Three different atoms in a one-dimensional trap

Atoms A, B and C of masses 3, 1 and 6 move on a continuous line, each in a harmonic trap with ħ = ω = 1. Pairs repel by gδ(x − x′), with g(AB) = 0.5, g(AC) = 2 and g(BC) = 3. E is the lowest level of odd parity of the internal motion, without the centre of mass's ½.

Bounds are rounded outwards (lower ones down, upper ones up). Gaps come from the printed numbers.

In mass-scaled coordinates this is a plane oscillator, where a pair of reduced mass μ makes a δ line of strength γ = g√μ: 0.5√(3/4) = 0.43301 for AB, 2√2 = 2.8284 for AC and 3√(6/7) = 2.7775 for BC. Each ordering fills a wedge of angle φ, with cos²φ = (3/4) × 2/3² = 1/6 (65.91°) for BAC, cos²φ = (3/4) × (6/7)/1² = 9/14 (36.70°) for ABC and cos²φ = 2 × (6/7)/6² = 1/21 (77.40°) for ACB. Free levels are 2, 2, 4, 4, 4, 4, 6, 6, …, and hard cores on all three pairs give 1 + 180°/77.40° in ACB, so 2 ≤ E ≤ 3.326.

In the free states with (1, 0) and (0, 1) quanta along and across AB, √π V = 0.43301 × [[1, 0], [0, 0]] + 2.8284 × [[1/6, 0.3727], [0.3727, 5/6]] + 2.7775 × [[9/14, −0.4792], [−0.4792, 5/14]] ≈ [[2.690, −0.277], [−0.277, 3.349]], with eigenvalues 2.589 and 3.450, so first order estimates 2 + 2.589/√π = 3.461, beyond even the hard-core value.

Weinstein weakens each line by letting it act on only n Hermite modes. With G their free resolvent, each negative eigenvalue of 1/γ + G(ε) is a level lifted above ε. Take ε = 2.71 and the mode x exp(−x²/2), which leaves 1.21 for the motion across. On one line G = Γ(−0.355)/2Γ(0.145) = −0.3047. Between lines whose directions differ by θ, √π G = Σⱼ C(2j, j) 4⁻ʲ cos²ʲ⁻¹θ (cos²θ − 2j sin²θ)/(2j + 2 − ε):
AB and AC, θ = 65.91°: √(1/6) × [−1/0.71 − (3/4)/1.29 − (19/96)/3.29 − (145/3456)/5.29 − 0.00823/7.29 + …], so the whole series gives G = −0.4743
AB and BC, θ = 36.70°: √(9/14) × [−1/0.71 − (1/28)/1.29 − (297/1568)/3.29 − (1215/6272)/5.29 − 0.161/7.29 + …], so G = −0.7175
AC and BC, θ = 180° − 77.40°: −√(1/21) × [−1/0.71 − (13/14)/1.29 − (79/1176)/3.29 − (85/21168)/5.29 − 0.000224/7.29 + …], so G = 0.2646.
On AB, AC and BC, 1/γ + G = [[2.3094 − 0.3047, −0.4743, −0.7175], [−0.4743, 0.3536 − 0.3047, 0.2646], [−0.7175, 0.2646, 0.3600 − 0.3047]], with eigenvalues −0.241, −0.013 and 2.36. Of two free levels under 2.71, none can stay, so E ≥ 2.71. At 2.76, [[2.068, −0.459, −0.677], [−0.459, 0.112, 0.257], [−0.677, 0.257, 0.118]] lifts one of two, too few.

Rayleigh–Ritz with polynomials in each wedge's polar coordinates gives upper bounds. Gaps are relative to the shift from 2, about 0.725.
n | trial functions | lower | upper | gap | time
1 | 6 | 2.71 | 2.87 | 22% | 0.13 s
2 | 18 | 2.7246 | 2.7268 | 0.30% | 0.14 s
4 | 60 | 2.72537 | 2.72550 | 0.018% | 0.18 s
8 | 126 | 2.725469 | 2.725490 | 0.0029% | 0.28 s
16 | 270 | 2.7254856 | 2.7254891 | 0.00048% | 0.63 s
32 | 432 | 2.72548843 | 2.72548905 | 8.6×10⁻⁵% | 1.6 s
So 2.72548843 ≤ E ≤ 2.72548905. Eight modes give 2.499 without AB (whose trial ⟨V⟩ is 0.177), 2.060 without AC (whose trial ⟨V⟩ is 0.157) and 2.157 without BC (whose trial ⟨V⟩ is 0.042).

The same methods enclose the other low levels of this symmetry.
level | free | bounds (lower at n = 8) | all cores hard
second | 2 | [2.897444, 2.897460] | 1 + 180°/65.91° ≈ 3.731 in BAC
third | 4 | [4.352467, 4.352472] | 3 + 180°/77.40° ≈ 5.326 in ACB
fourth | 4 | [4.656170, 4.656231] | 1 + 360°/77.40° ≈ 5.651 in ACB
fifth | 4 | [4.838178, 4.838231] | 3 + 180°/65.91° ≈ 5.731 in BAC
sixth | 4 | [5.019267, 5.019269] | 1 + 180°/36.70° ≈ 5.905 in ABC

Scaling all couplings:
g(AB), g(AC), g(BC) | lower at n = 16 | upper
0.05, 0.2, 0.3 | 2.1325939 | 2.1325940
0.25, 1, 1.5 | 2.4821090 | 2.4821101
1, 4, 6 | 2.9917192 | 2.9917266
5, 20, 30 | 3.2759907 | 3.2759992